Stability against breakup of charges (+3, +2, −2, −2) of masses (10, 10, 1, 1)

Four point charges move in continuous three-dimensional space, with H = Σ pᵢ²/2mᵢ + Σᵢ<ⱼ qᵢqⱼ/rᵢⱼ and ħ = 1. Particles 1 to 4 have charges +3, +2, −2, −2 and masses 10, 10, 1, 1. E is the bottom of the spectrum, at zero total momentum, with identical particles symmetric in space. Labels such as 13 name groups of particles. Is there a bound state, and by how much?

All bounds are rounded outwards (lower ones down, upper ones up), with T and the required −V rounded up. Percentages come from the printed numbers and, except the first trial function's, are rounded down.

By the HVZ theorem the continuum starts at the lowest breakup into two fragments. A trial energy proves binding only against lower bounds on those. A fragment with no attraction counts as 0, and a pair with attraction −g/r and ν = 1/mᵢ + 1/mⱼ has −g²/(2ν). Triples are bounded below by a verified local energy (Barta) or by their pairs. Upper bounds come from Gaussians or from their own breakups. Rounded outwards:
13, 14: g = 6, ν = 1.1, energy [−16.3637, −16.3636]
23, 24: g = 4, ν = 1.1, energy [−7.2728, −7.2727]
123, 124: [−16.3967, −16.3636], not shown to be below its pair 13
134: [−21.2592, −21.2122], at least 29% below its pair 13
234: [−7.6796, −7.6396], at least 5.0% below its pair 23

The breakups, up to symmetry, are:
fragments | their charges | energy
13 + 24 | +1, 0 | [−23.6365, −23.6363]
134 + 2 | −1, +2 | [−21.2592, −21.2122]
123 + 4 | +3, −2 | [−16.3967, −16.3636]
234 + 1 | −2, +3 | [−7.6796, −7.6396]
12 + 34 | +5, −4 | 0
The lowest is 13 + 24.

A first trial function is exp(−Σ aᵢⱼrᵢⱼ²), with a₁₃ = a₁₄ = 4.8, a₂₃ = a₂₄ = 0.78 and the rest zero. Its kinetic energy is (3/2)Σaν ≈ (3/2)(2 × 4.8 × 1.1 + 2 × 0.78 × 1.1) ≈ 18.41. Each ⟨1/r⟩ is √(8/(πΩ)), where Ω is the pair's resistance in a network of conductances aᵢⱼ: Ω₁₂ = 0.7452, Ω₁₃ = Ω₁₄ = 0.1938, Ω₂₃ = Ω₂₄ = 0.7306, Ω₃₄ = 0.3584. The potential energy is 6 × 1.849 − 12 × 3.625 − 8 × 1.867 + 4 × 2.666 ≈ −36.68. The total, about −18.27, is 23% short of −23.6365.

Sums of such Gaussians, symmetrized and with every aᵢⱼ locally optimized as a random search adds terms, under a growing cap on their widths, give in ball arithmetic the upper bounds U. Margins are relative, and rounded down.
Gaussians | U | margin below −23.6365 | seconds
1 | −20.89 | −11.7% | 0.03
3 | −23.69 | 0.226% | 0.09
8 | −25.25 | 6.82% | 0.3
20 | −25.6506 | 8.52% | 1.5
60 | −25.7226 | 8.82% | 3.9
200 | −25.7276 | 8.84% | 16

U first passes −23.6365 with three Gaussians. The system is bound, by at least 2.09. A separate splitting of H into triples gives E ≥ −29.400, so the binding energy is at most 5.77.

In the last trial state (⟨1/r⟩ is rounded so as to raise the energy, and ⟨r⟩ is uncertified):
pairs | qᵢqⱼ | ⟨1/r⟩ | ⟨r⟩ | ⟨r⟩ of the pair alone
12 | +6 | 2.1899 | 0.523 | –
13, 14 | −6 | 4.2885 | 0.370 | 0.275
23, 24 | −4 | 2.8544 | 0.496 | 0.413
34 | +4 | 2.4260 | 0.542 | –
Its potential energy is thus V ≤ −51.453, and its kinetic energy is found to be T ≤ 20.724/m₁ + 8.1995/m₂ + 11.418/m₃ + 11.418/m₄. For other masses the same state, best dilated, gives E ≤ −V²/(4T). That proves binding if it's below each breakup whose fragments don't have opposite charges, since a 1/r tail binds any that do. For example:
change | T | E ≤ | those breakups ≥ | verdict
m₁ × 0.8 | 26.247 | −25.216 | −23.273 (13 + 24) | bound
m₁ × 1.25 | 25.314 | −26.145 | −23.940 (13 + 24) | bound
m₂ × 0.8 | 25.934 | −25.520 | −23.475 (13 + 24) | bound
m₂ × 1.25 | 25.565 | −25.889 | −23.772 (13 + 24) | bound
m₃ × 0.8 | 28.583 | −23.155 | −22.290 (14 + 23) | bound
m₃ × 1.25 | 23.445 | −28.230 | −27.273 (13 + 24) | bound
m₃ and m₄ × 0.8 | 31.438 | −21.052 | −19.260 (13 + 24) | bound
m₃ and m₄ × 1.25 | 21.162 | −31.275 | −28.889 (13 + 24) | bound
At the original masses it's enough that −V ≥ 49.322 > √(4 × 25.729 × 23.6365). The repulsions add up to at most 22.85 and can only raise thresholds, so they could all be 9.3% stronger.

Suppose that only one level of the trial state's symmetry lay below ρ = −23.6365, which isn't proved. With the state's variance of 12.3 and ρ − U ≥ 2.09, Temple's inequality would give E ≥ −25.72767 − 12.3/2.09 ≥ −31.62, no better than −29.400. A further calculation, which weights the residual by the inverse kinetic energy (Lehmann and Goerisch), would give −25.73231. Without the hypothesis, this shows only that some level lies between that value and ρ.